TE gap above band 3 of a hexagonal photonic crystal of round holes, with plane group p31m

Light in the plane of an infinite crystal obeys −∇·(∇H/ε) = (2πν)² H, for the field perpendicular to the plane, where ν is 1 over the vacuum wavelength. The cell is spanned by two unit vectors 120° apart. With centres in fractional coordinates, ε = 1 in discs of radius 0.15 centred at (0, 2/3), (1/3, 1/3) and (2/3, 0); ε = 1 in discs of radius 0.07 centred at (0, 1/4), (1/4, 0) and (3/4, 3/4); and ε = 9 elsewhere. Bound max ν₃(k) and min ν₄(k) over the Brillouin zone.

Bounds, including that on |k|, are rounded outwards (lower ones down, upper ones up). So are the percentages that bound gap/midgap, which come from the printed bounds on ν.

Wave vectors are listed in the reciprocal basis, so exp(2πi G·r) is periodic for integers G = (h, j), and |G|² = (4/3)[h² + hj + j²]. The discs fill f = 3×π×0.15²/(√3/2) ≈ 0.2449 and 3×π×0.07²/(√3/2) ≈ 0.05333 of the cell. So 1/ε has mean 0.3762 and Fourier coefficients (8/9) × Σ f F S, where F = 2J₁(x)/x at x = 2π|G| × radius, and S is the mean of exp(−2πi G·r) over the centres. These are the first few, with each entry calculated from unrounded values:

G | G² | x | F | S | coefficient
(1, 0) | 4/3 | 1.09, 0.51 | 0.859, 0.968 | 0, 0.333 | 0.0153
(1, 1) | 4 | 1.88, 0.88 | 0.617, 0.906 | −0.5 + 0.866i, −0.333 − 0.667i | −0.0815 + 0.0877i
(2, 0) | 16/3 | 2.18, 1.02 | 0.514, 0.876 | 0, −0.333 | −0.0138
(2, 1) | 28/3 | 2.88, 1.34 | 0.266, 0.791 | 0, −0.333 − 0.667i | −0.0125 − 0.0250i
(3, 0) | 12 | 3.26, 1.52 | 0.144, 0.737 | 1, 0.333 | 0.0430
(2, 2) | 16 | 3.77, 1.76 | 0.013, 0.660 | −0.5 − 0.866i, −0.333 | −0.0119 − 0.0025i
(3, 1) | 52/3 | 3.92, 1.83 | −0.019, 0.636 | 0, 0.333 | 0.0100

Write [g] for a function's matrix in the kept plane waves. Ritz's method, with [1/ε], gives upper bounds. By Cauchy–Schwarz, multiplication by a positive g is at least the operator that is [1/g]⁻¹ on those waves and 0 on the rest. Apply that to g = 1/ε − 1/c, with a constant c > 9. The omitted waves then decouple and see ε = c. So replacing [1/ε] by 1/c + [1/g]⁻¹ gives lower bounds, so long as each omitted wave has |k + G|² ≥ cν².

Symmetry and time reversal leave 1/12 of the zone, a triangle with corners Γ = (0, 0), M = (1/2, 0) and K = (1/3, 1/3). There |k| ≤ 0.667, so c = (least omitted |G| − 0.667)²/0.6², rounded down, serves up to ν = 0.6. The usual inverse rule, [ε]⁻¹, is the limit c → ∞, which has no such guarantee. Where a coarse search puts the edges:

waves | next G² | c | ν₃ at Γ | ν₄ at M | ν₄ by the inverse rule | time
19 | 28/3 | 15.8 | [0.402, 0.554] | [0.410, 0.660] | 0.461 | 4 ms
61 | 76/3 | 52.9 | [0.418, 0.481] | [0.471, 0.560] | 0.476 | 9 ms
199 | 76 | 180 | [0.426, 0.453] | [0.479, 0.516] | 0.480 | 94 ms
595 | 676/3 | 571 | [0.426, 0.439] | [0.481, 0.502] | 0.482 | 1.6 s

With 595 waves, the symmetry points and corners have:

k | vacuum ν² | ν₃ | ν₄
Γ | 0, 4/3 (×6) | [0.426, 0.439] | [0.514, 0.533]
M | 1/3 (×2), 1 (×2) | [0.374, 0.385] | [0.481, 0.502]
K | 4/9 (×3), 16/9 (×3) | [0.282, 0.294] | [0.563, 0.582]

The quadratic form is convex in k. So on a triangle, the top Ritz value in the centre's three lowest states is greatest at a corner, and bounds ν₃ from above. Five triangles give ν₃ ≤ 0.454:

corners | its ν there
Γ, (1/8, 0), (1/12, 1/12) | 0.454, 0.429, 0.424
(1/12, 1/12), (1/4, 0), (1/6, 1/6) | 0.424, 0.418, 0.383
(1/8, 0), (1/4, 0), (1/12, 1/12) | 0.429, 0.412, 0.424
(1/6, 1/6), M, K | 0.389, 0.420, 0.316
(1/4, 0), M, (1/6, 1/6) | 0.414, 0.404, 0.395

For ν₄, take the lower-bound form, replace it by its tangent in k at the centre, and add a large penalty, of rank three, on its own three lowest states there. The least eigenvalue is then at most ν₄², and concave in k, so it's least at a corner. Five triangles give ν₄ ≥ 0.469:

corners | its ν there
Γ, (1/4, 0), (1/6, 1/6) | 0.484, 0.485, 0.508
(1/6, 1/6), (1/3, 1/12), K | 0.512, 0.486, 0.552
(1/4, 0), M, (1/6, 1/6) | 0.485, 0.469, 0.507
(1/3, 1/12), (5/12, 1/6), K | 0.484, 0.512, 0.556
(1/3, 1/12), M, (5/12, 1/6) | 0.492, 0.472, 0.507

Now bisect the worst cell repeatedly, each half keeping its parent's bound if that is better.

triangles | max ν₃ ≤ | min ν₄ ≥ | gap/midgap ≥ | time
1 + 1 | 0.525 | 0.418 | not proved | 1.5 s
5 + 5 | 0.454 | 0.469 | 3.2% | 9.4 s
20 + 20 | 0.439 | 0.481 | 9.1% | 40 s

So 0.439 < ν < 0.481 has no TE mode. Conversely ν₃ ≥ 0.426 at Γ and ν₄ ≤ 0.502 at M, which encloses both edges and limits the ratio to 16.4%. Before rounding, the cutoff's uncertainty in those two levels makes up nearly all of the enclosures' combined width. Those two Ritz states hold 92% and 76% of their electric energy where ε = 9.

TM modes fill this gap: band 5 runs from below 0.424 at Γ to above 0.533 at M.

With 301 waves and other sizes:

radius | max ν₃ | min ν₄
0.135, 0.055 | [0.409, 0.422] | [0.446, 0.471]
0.145, 0.065 | [0.420, 0.434] | [0.468, 0.497]
0.155, 0.075 | [0.433, 0.453] | [0.493, 0.528]
0.165, 0.085 | [0.450, 0.484] | [0.522, 0.564]

Raising ε anywhere lowers every frequency, so 0.453 < ν < 0.468 stays free of TE modes even if each radius errs independently by up to 0.005.